Bounds on the lowest ²Σ⁺ and ⁴Σ⁺ levels of HeH₃²⁺ (line, R = 3 bohr)

Three electrons move in the continuum around fixed nuclei: H(1), He, H(2) and H(3) lie on a line in that order, with spacing R, where R = 3. In atomic units Ĥ = h₁ + h₂ + h₃ + 1/r₁₂ + 1/r₁₃ + 1/r₂₃, with h = −∇²/2 − 1/r_H(1) − 2/r_He − 1/r_H(2) − 1/r_H(3). Energies omit the nuclear repulsion, 1/3 + 2·2/3 + 1/6 + 2/6 + 1/9 ≈ 2.278. The point group is C∞v, of whose rotations about the z axis only multiples of 45° are used to sort the states. In each of the sectors ²Σ⁺ (totally symmetric) and ⁴Σ⁺, the levels are E₀ ≤ E₁ ≤ …, with each multiplet counted once. Enclose E₀.

Bounds are rounded outwards (lower ones and ρ down, upper ones up). Percentage gaps come from the printed numbers.

The simplest bound unites the centres. With the hydrogen-like g_A = −∇²/2 − 5/r_A, h = (1/5)g_H(1) + (2/5)g_He + (1/5)g_H(2) + (1/5)g_H(3), so dropping the repulsion and filling each g's shells gives at least −28.125 for doublets (1s² 2s) and −18.75 for quartets (1s 2s 2p). The states of h below −0.68 are counted by the eigenvalues above 1 of its Birman–Schwinger kernel. Expanding that in 1540 Sturmians, with a bound on the rest, shows that eigenvalue number 19 is at most 0.972, so there are only 18: 8×σ + 4×π + δ. Gaussian orbitals |i⟩ approximate those, and 4×σ + π more allow for correlation. Bounds on their residuals prove h ≥ Σ eᵢ|i⟩⟨i| − 0.68(1 − P), where P projects on all 24. These are the main ones used below, with their radius about the centre of charge, their mean inverse distance from each kind of centre (which shows where they sit) and their e:

orbital | √⟨r²⟩ | ⟨1/r_H(1)⟩ | ⟨1/r_He⟩ | ⟨1/r_H(2)⟩ | ⟨1/r_H(3)⟩ | e
1σ | 1.47 | 0.33 | 2.00 | 0.34 | 0.17 | −2.8354
2σ | 2.27 | 0.19 | 0.40 | 1.00 | 0.32 | −1.6669
3σ | 3.87 | 0.92 | 0.45 | 0.22 | 0.14 | −1.4825
4σ | 4.35 | 0.15 | 0.27 | 0.39 | 0.87 | −1.2816
1π | 2.6 | 0.28 | 0.55 | 0.32 | 0.17 | −1.2510
5σ | 3.3 | 0.25 | 0.47 | 0.46 | 0.30 | −1.0719
1δ | 3.9 | 0.22 | 0.31 | 0.26 | 0.17 | −0.8068

Without repulsion a configuration has its bare energy, the sum of its e. Bazley's projection restores part of the repulsion: by Cauchy–Schwarz, 1/r₁₂ is at least the operator that is (Q r₁₂ Q)⁻¹ on a set Q of orbital pairs and 0 elsewhere. One use of it is to split Ĥ into pairs, as half the sum of hᵢ + hⱼ + 2/rᵢⱼ. Each term is then above −3.889 (³Σ⁺) as a triplet and −3.926 (¹Σ⁺) as a singlet. That gives (3/4)(−3.889 − 3.926) ≥ −5.862 for doublets, which have on average 3/2 pairs of each kind, and (3/2)(−3.889) ≥ −5.834 for quartets, whose three pairs are all triplets. With the three projected repulsions kept together, a state with an electron outside P is only known to lie above the other two electrons' bound plus that electron's −0.68. That is a ceiling on the bounds, at −4.662 − 0.68 = −5.342 for doublets and −4.171 − 0.68 = −4.851 for quartets. With all pairs in Q, the sectors with the lowest bounds are:

sector | lowest configuration | bare | configurations | E₀ ≥
²Σ⁺ | (1σ)² 2σ | −2.8354 − 2.8354 − 1.6669 = −7.3377 | 909 | −5.712
²Π | (1σ)² 1π | −2.8354 − 2.8354 − 1.2510 = −6.9218 | 975 | ceiling
²Δ | (1σ)² 1δ | −2.8354 − 2.8354 − 0.8068 = −6.4776 | 495 | ceiling
⁴Σ⁺ | 1σ 2σ 3σ | −2.8354 − 1.6669 − 1.4825 = −5.9848 | 350 | −5.119
⁴Π | 1σ 2σ 1π | −2.8354 − 1.6669 − 1.2510 = −5.7533 | 445 | ceiling
⁴Σ⁻ | 1σ (1π)² | −2.8354 − 1.2510 − 1.2510 = −5.3374 | 202 | ceiling
⁴Δ | 1σ 2σ 1δ | −2.8354 − 1.6669 − 0.8068 = −5.3091 | 211 | ceiling
⁴Φ | 1σ 1π 1δ | −2.8354 − 1.2510 − 0.8068 = −4.8932 | 70 | ceiling

The next bare energies in ²Σ⁺ are (1σ)² 3σ at −7.1533, (1σ)² 4σ at −6.9524 and (1σ)² 5σ at −6.7427. The next bare energies in ⁴Σ⁺ are 1σ 2σ 4σ at −5.7839, 1σ 3σ 4σ at −5.5995 and 1σ 2σ 5σ at −5.5742. With Q limited to pairs of the lowest orbitals (29 s in all), the ceiling and the first two levels' bounds are:

orbitals | ²Σ⁺ ceiling | E₀ ≥ | E₁ ≥ | ⁴Σ⁺ ceiling | E₀ ≥ | E₁ ≥
2 | −5.437 | −6.240 | −6.039 | −4.998 | −5.665 | −5.600
3 | −5.431 | −6.032 | −5.823 | −4.862 | −5.464 | −5.254
4 | −5.428 | −5.820 | −5.802 | −4.859 | −5.251 | −5.179
7 | −5.412 | −5.787 | −5.732 | −4.859 | −5.179 | −5.135
11 | −5.405 | −5.777 | −5.570 | −4.854 | −5.129 | −4.952
18 | −5.401 | −5.773 | −5.565 | −4.854 | −5.126 | −4.950
20 | −5.390 | −5.758 | −5.550 | −4.852 | −5.123 | −4.946
24 | −5.342 | −5.712 | −5.505 | −4.851 | −5.119 | −4.943

For a normalized ψ of K symmetrized correlated Gaussians, λ = ⟨Ĥ⟩ is an upper bound and r = (Ĥ − λ)ψ is the residual. If λ < ρ ≤ E₁, then (Ĥ − E₀)(Ĥ − ρ) ≥ 0, which gives Temple's E₀ ≥ λ − ‖r‖²/(ρ − λ). Even with half its kinetic energy, h is certified to stay above −6. So with T the electrons' kinetic energy and any s > 0, Ĥ + c ≥ (T + s)/2 for c = 18 + s/2. Dividing the product by Ĥ + c discounts the residual's short wavelengths, and gives the weighted bound E₀ ≥ λ − μ(ρ + c)/(ρ − λ) for a certified μ ≥ 2⟨r|(T + s)⁻¹|r⟩. Both norms are rounded up far enough to cover the rounding of λ.

²Σ⁺ has ρ = −5.505, s = 5 and c = 20.5:

K | λ | ‖r‖² | μ | Temple's bound | weighted bound | seconds
4 | −5.516 | 5.12 | 0.101 | −471.0 | −143.198 | 0.2
8 | −5.571 | 4.53 | 0.0759 | −74.3 | −22.816 | 0.4
16 | −5.605 | 3.09 | 0.0284 | −36.6 | −9.864 | 1.0
32 | −5.618 | 1.97 | 0.0110 | −23.1 | −7.078 | 2.8
64 | −5.623 | 1.12 | 0.00373 | −15.12 | −6.097 | 7.9
128 | −5.625 | 0.674 | 0.00102 | −11.25 | −5.753 | 25
256 | −5.6255 | 0.319 | 0.000243 | −8.28 | −5.6558 | 110

In the last row ρ − λ = 0.1205, so the weighted bound subtracts 0.000243·14.995/0.1205 ≤ 0.0303.

⁴Σ⁺ has ρ = −4.943, s = 5 and c = 20.5:

K | λ | ‖r‖² | μ | Temple's bound | weighted bound | seconds
4 | −4.985 | 5.23 | 0.148 | −129.6 | −59.805 | 0.1
8 | −5.048 | 3.59 | 0.0535 | −39.3 | −12.975 | 0.3
16 | −5.085 | 2.61 | 0.0300 | −23.5 | −8.372 | 0.6
32 | −5.100 | 1.53 | 0.0105 | −14.85 | −6.141 | 1.8
64 | −5.105 | 0.975 | 0.00382 | −11.13 | −5.472 | 7.2
128 | −5.1076 | 0.500 | 0.000961 | −8.15 | −5.1985 | 27
256 | −5.1081 | 0.290 | 0.000231 | −6.87 | −5.1299 | 96

In the last row ρ − λ = 0.1651, so the weighted bound subtracts 0.000231·15.557/0.1651 ≤ 0.0218.

Here are the lower bounds together. In brackets is each one's gap to the best upper bound, relative to the ionization energy (the ion's ground energy, from a separate trial function, less this level's upper bound: −4.581 + 5.625 = 1.044 for ²Σ⁺) and the mean electron repulsion (0.796 for ⁴Σ⁺).

method | ²Σ⁺ | ⁴Σ⁺
united centres | −28.125 (2155%) | −18.75 (1714%)
bare | −7.3377 (164%) | −5.9848 (110%)
pairs | −5.862 (23%) | −5.834 (91%)
Bazley, 24 orbitals | −5.712 (8.3%) | −5.119 (1.4%)
Temple | −8.28 (254%) | −6.87 (221%)
weighted | −5.6558 (2.9%) | −5.1299 (2.7%)
E₀ ∈ | [−5.6558, −5.6255] | [−5.119, −5.1081]

⁴Σ⁺ − ²Σ⁺ is in [0.5065, 0.5477], and the first row whose bound on ⁴Σ⁺ proves that order is "Bazley, 24 orbitals". Adding at least 2.277 for the centres puts ⁴Σ⁺ above −2.842, at least 0.158 above separated ground-state He⁺ + H + H + H⁺ (−2 − 1/2 − 1/2 = −3). The lowest doublet is ²Σ⁺, as the same methods give at least −5.342 in every other sector. The lowest quartet is ⁴Σ⁺, as the same methods give at least −4.851 in every other sector. The last trial functions have these means, which are not bounds (Σ runs over the electrons or their pairs, and equivalent centres are averaged):

state | kinetic energy | r₁₂ | Σ1/rᵢⱼ | Σ1/r_H(1) | Σ1/r_He | Σ1/r_H(2) | Σ1/r_H(3)
²Σ⁺ | 3.372 | 3.51 | 1.431 | 0.835 | 3.604 | 1.441 | 0.946
⁴Σ⁺ | 3.139 | 4.58 | 0.796 | 1.518 | 2.662 | 1.437 | 0.766